Is there a complete gap above band 1 of a face-centred cubic lattice with space group Fm3̄?

An atom in the infinite continuum has H = −∇² + V with

V = −20 cos x cos y cos z + 3 [cos(4x + 2y) + cos(4x − 2y) + cyclic].

Lengths are in units of a/2π and energies of (2πħ/a)²/2m, for a cube of side a. Reciprocal vectors G = (h, j, l) have integer entries that are all even or all odd, and |G|² = h² + j² + l². Bound Δ = min E₂(k) − max E₁(k), over the whole Brillouin zone of the primitive cell. “+ cyclic” adds the two images, under x → y → z → x, of all the terms before it in its sum.

Bounds are rounded outwards (lower ones down, upper ones up), and squared distances are rounded up. Percentages and bounds on Δ come from the printed numbers, unless marked “before rounding” or “by slope”.

Term by term V ≥ −(20×1 + 3×6) = −38, and subdividing the cell proves V ≥ v = −18.4. Treated as separate oscillators (uncertified), the wells give no gap above band 1, to the digits shown.

well at (in units of π) | per primitive cell | V | curvatures κ | quanta √(2κ) | lowest level
(0, 0.25, 0.18) | 12 | −18.3 | 27.5, 50.8, 85.4 | 7.42, 10.1, 13.1 | −3.0
(1/2, 1/2, 1/2) | 2 | −18.0 | 120, 120, 120 | 15.5, 15.5, 15.5 | 5.3
(0.16, 0.16, 0.16) | 8 | −17.6 | 8.12, 8.12, 106 | 4.03, 4.03, 14.6 | −6.3

Symmetry and time reversal leave 1/24 of the zone, a polyhedron with corners Γ = (0, 0, 0), L = (1/2, 1/2, 1/2), X = (1, 0, 0), K = (3/4, 3/4, 0), K′ = (3/4, 0, 3/4), W = (1, 1/2, 0) and W′ = (1, 0, 1/2), where |k|² ≤ 5/4. Plane waves up to a cutoff give upper bounds. On the rest H(k) ≥ d(G) = (|G| − |k|max)² − 18.4. If every d exceeds −6.9, subtracting Σ V|G⟩⟨G|V/(d + 6.9) over them (Schur) gives a lower matrix, whose levels below −6.9 are lower bounds at every k. Where a coarse search puts the edges, the two matrices give:

G² up to | waves | least d | E₁ at W | E₂ at L
8 | 27 | (√11 − 1.12)² − 18.4 ≈ −13.6 | ≤ −8.78, no lower bound | ≤ −3.27, no lower bound
16 | 65 | (√19 − 1.12)² − 18.4 ≈ −7.9 | ≤ −9.60, no lower bound | ≤ −6.26, no lower bound
27 | 169 | (√32 − 1.12)² − 18.4 ≈ 2.2 | [−10.71, −9.97] | [−7.54, −6.86]
40 | 283 | (√43 − 1.12)² − 18.4 ≈ 11.2 | [−10.29, −10.18] | [−7.20, −6.99]
56 | 459 | (√59 − 1.12)² − 18.4 ≈ 24.6 | [−10.239, −10.221] | [−7.118, −7.077]

With 459 waves, the symmetry points and corners show that Δ ≤ −7.07 + 10.24 = 3.17:

k | levels for V = 0 | E₁ | E₂
Γ | 0, 3 (×8) | [−10.25, −10.23] | [−7.08, −7.05]
L | 3/4 (×2) | [−10.24, −10.22] | [−7.12, −7.07]
X | 1 (×2) | [−10.24, −10.22] | [−7.12, −7.07]
W | 5/4 (×4) | [−10.24, −10.22] | [−7.11, −7.06]
K | 9/8 (×3) | [−10.24, −10.22] | [−7.12, −7.07]

In between, use that H(k) − |k|² is affine in k. Cut the domain into eight cells and freeze the lowest state of each centre. Its energy is at least E₁ and convex in k, so the corners prove E₁ ≤ −9.82:

corners (worst 6 cells) | top Ritz value there
Γ, X, (1/2, 1/4, 0), W′ | −9.82, −10.06, −10.16, −9.93
Γ, L, (1/2, 1/4, 0), W′ | −9.88, −10.06, −10.16, −9.87
Γ, L, K, (1/2, 1/4, 0) | −9.88, −10.06, −9.96, −10.19
Γ, L, K′, (1/2, 0, 1/4) | −9.88, −10.06, −9.96, −10.19
(1/2, 1/4, 0), L, W, W′ | −10.09, −10.06, −10.06, −9.99
(1/2, 1/4, 0), X, W, W′ | −10.06, −10.15, −10.09, −10.03

For E₂, cut the domain afresh, and in each cell add to the lower matrix a large multiple of the projector on the centre's lowest state. That has rank one, so the least eigenvalue μ is still at most E₂. For any point c, μ − |k − c|² is concave in k, so its least value at the corners bounds the whole cell. With rounded entries this gives E₂ ≥ −7.71:

corners (worst 6 cells) | μ there | c | squared distance to c | least difference
Γ, L, (1/2, 1/4, 0), W′ | −7.38, −7.26, −7.16, −7.41 | (0.51, 0, 0.26) | 0.33, 0.31, 0.14, 0.30 | −7.71
Γ, X, (1/2, 1/4, 0), W′ | −7.43, −7.27, −7.15, −7.36 | (0.47, 0, 0.24) | 0.28, 0.34, 0.13, 0.35 | −7.71
Γ, L, K, (1/2, 1/4, 0) | −7.38, −7.26, −7.34, −7.13 | (0.36, 0.36, 0) | 0.26, 0.29, 0.31, 0.04 | −7.65
Γ, L, K′, (1/2, 0, 1/4) | −7.38, −7.26, −7.34, −7.13 | (0.36, 0, 0.36) | 0.26, 0.29, 0.31, 0.04 | −7.65
(1/2, 1/4, 0), L, W, W′ | −7.22, −7.24, −7.26, −7.31 | (0.84, 0.27, 0.32) | 0.22, 0.21, 0.19, 0.14 | −7.45
(1/2, 1/4, 0), X, W, W′ | −7.25, −7.17, −7.22, −7.28 | (0.82, 0.17, 0.24) | 0.17, 0.12, 0.20, 0.13 | −7.42

Conversely, E₁ ≥ −10.238 at X and E₂ ≤ −7.077 at L, so Δ ≤ 3.161. The slack is the distance to that, as a share of its size. Now bisect the worst cell repeatedly, each half keeping its parent's bound if that is better. Here the corner values and distances aren't rounded. For comparison, the last column uses only that √(E + 18.4) has slope at most 1 in k, with at least as many cells.

cells | max E₁ ≤ | min E₂ ≥ | Δ ≥ | slack | time | Δ ≥, by slope
4 + 4 | −9.64 | −7.79 | 1.85 | 41% | 0.6 s | −6.48
8 + 8 | −9.82 | −7.71 | 2.11 | 33% | 1.6 s | −4.85
40 + 40 | −10.10 | −7.28 | 2.82 | 11% | 9.3 s | −1.33
200 + 200 | −10.18 | −7.17 | 3.01 | 4.8% | 53 s | 0.64
800 + 800 | −10.208 | −7.131 | 3.077 | 2.7% | 180 s | 1.54

So 3.077 ≤ Δ ≤ 3.161, and the gap is complete. Before rounding, the cutoff's uncertainty in the two levels behind the upper bound makes up 69% of this interval. The cells that could still hold the edges are too spread out to locate them.

The same proof at other depths gives:

V scaled by | max E₁ | min E₂ | Δ
0.25 | [−0.86, −0.82] | [0.52, 0.53] | [1.34, 1.39]
0.5 | [−3.76, −3.71] | [−1.24, −1.20] | [2.47, 2.56]
0.75 | [−6.93, −6.88] | [−3.99, −3.94] | [2.89, 2.99]
1 | [−10.238, −10.208] | [−7.131, −7.077] | [3.077, 3.161]